Casimir inequalities for the spin-(½, 1, ½) Heisenberg triangular tube

Each cell n ∈ ℤ has spins aₙ, bₙ and cₙ of lengths ½, 1 and ½ (ħ = 1), and

H = Σₙ [aₙ·aₙ₊₁ + bₙ·bₙ₊₁ + cₙ·cₙ₊₁ + 2 (aₙ·bₙ + bₙ·cₙ + aₙ·cₙ)].

Bound the ground-state energy per cell, e, in exact rationals by adding angular momenta.

Bounds and percentage ranges are rounded outwards (lower ends down, upper ends up), but a fraction's decimal after ≈ is rounded to the nearest. The gap and percentages come from the printed bounds.

Averaged over n, let x = ⟨aₙ·aₙ₊₁ + cₙ·cₙ₊₁⟩/2, y = ⟨bₙ·bₙ₊₁⟩, z = ⟨aₙ·bₙ + bₙ·cₙ⟩/2 and u = ⟨aₙ·cₙ⟩, so that e = 2x + y + 4z + 2u. A block here is two groups of spins, with one coupling inside each and one between them. The pairs in a group of total length A add up to [A(A + 1) − Σs(s + 1)]/2, and groups of lengths A ≥ B have a scalar product in [−B(A + 1), AB]. A block's lowest level, averaged over its images under the lattice's symmetries, is a linear inequality on the means, and a linear program combines these.

Single bonds give x ≥ −3/4, y ≥ −2, z ≥ −1 and u ≥ −3/4, so e ≥ −3/2 − 2 − 4 − 3/2 = −9.

Blocks of three spins:
- a₁·(b₁ + a₂) ≥ −½×(3/2 + 1), so x + z ≥ −5/4 (the last optimum had −7/4).
- b₂·(b₁ + b₃) ≥ −1×(2 + 1), so y ≥ −3/2 (was −2).
- With a₁ + c₁ of length 0 or 1, b₁·(a₁ + c₁) + 2 a₁·c₁ is at least 0 − 3/2 = −3/2 or −2 + 1/2 = −3/2, so z + u ≥ −3/4 (was −7/4).
Then e = 2(x + z) + y + 2(z + u) ≥ −5/2 − 3/2 − 3/2 = −11/2 = −5.5. An optimal point is x = −1/4, y = −3/2, z = −1, u = 1/4.

Blocks of four spins:
- a₂·(a₁ + b₂ + a₃) ≥ −½×(2 + 1), so 2x + z ≥ −3/2.
- b₁·(a₁ + c₁ + b₂) ≥ −1×(2 + 1), so y + 2z ≥ −3 (was −7/2).
- b₂·(b₁ + a₂ + b₃) ≥ −1×(5/2 + 1), so 2y + z ≥ −7/2 (was −4).
Then e = (2x + z) + (1/3)(y + 2z) + (1/3)(2y + z) + 2(z + u) ≥ −3/2 − 1 − 7/6 − 3/2 = −31/6 ≈ −5.1667. An optimal point is x = −1/3, y = −4/3, z = −5/6, u = 1/12.

Blocks of five spins:
- b₂·(b₁ + a₂ + c₂ + b₃) ≥ −1×(3 + 1), so y + z ≥ −2 (was −13/6).
Then e = (2x + z) + (y + z) + 2(z + u) ≥ −3/2 − 2 − 3/2 = −5. An optimal point is x = −1/2, y = −3/2, z = −1/2, u = −1/4. Such blocks of six gain nothing in x, y, z and u alone.

All two-group blocks of up to six among seven consecutive spins (ordered a₁, b₁, c₁, a₂, …), with 10 unknowns, stay at −5.

From above, take products of blocks in which two groups at full length are coupled to their least total spin. The projection theorem gives the moments, and a bond between blocks has their product. Periods of 1, 2 and 3 cells were searched.
- Single spins, repeated every two cells: point a₁, c₁, b₂ up and b₁, a₂, c₂ down. Then x = −1/4, y = −1, z = −1/2 and u = 1/4, so e ≤ −3.
- Pairs, repeated every two cells: couple b₁ with c₁ to total spin ½, pointing down, so that ⟨b₁·c₁⟩ = −1, ⟨bᶻ₁⟩ = −2/3 and ⟨cᶻ₁⟩ = 1/6; likewise b₂ with c₂, pointing up; point a₁ up and a₂ down. Then x = (−2×1/4 − 2×1/36)/4 = −5/36, y = −4/9, z = (−2×1/3 − 2×1)/4 = −2/3 and u = 1/12, so e ≤ −29/9 ≈ −3.2222.
- Up to four spins, repeated every cell: couple a₁ + c₁ (spin 1) with b₁ to a singlet, so that, for example, ⟨a₁·b₁⟩ = −1. Then x = 0, y = 0, z = −1 and u = 1/4, so e ≤ −7/2 = −3.5.

Numerically, weighted clusters of 11 spins certify e ≥ −4.423 (0.5 s for the best cluster tried), and a matrix-product state of bond dimension 32 certifies e ≤ −4.307 (0.7 s). The gap between the rational bounds −5 and −7/2 is 1.50, about 35% of |e| ≈ 4.307. By the numerical bounds, the rational lower bound's own error is 38 to 47% of that gap.

The matrix-product state has x = −0.281, y = −0.926, z = −0.810 and u = 0.210 (uncertified). Its excess over −5 is the sum of each inequality's slack times its multiplier:

inequality | slack | multiplier | product
2x + z ≥ −3/2 | 0.128 | 1 | 0.128
y + z ≥ −2 | 0.264 | 1 | 0.264
z + u ≥ −3/4 | 0.150 | 2 | 0.300

These products, from the rounded means, add up to 0.692.

With coupling J on the z and u bonds, e = 2x + y + 2Jz + Ju. Other blocks then matter too:
- a₂·(a₁ + a₃) ≥ −½×(1 + 1), so x ≥ −1/2.

J | optimal x, y, z, u | e ≥
0 to 2 | −1/2, −3/2, −1/2, −1/4 | −5/2 − (5/4)J
2 to 4 | −1/4, −1, −1, 1/4 | −3/2 − (7/4)J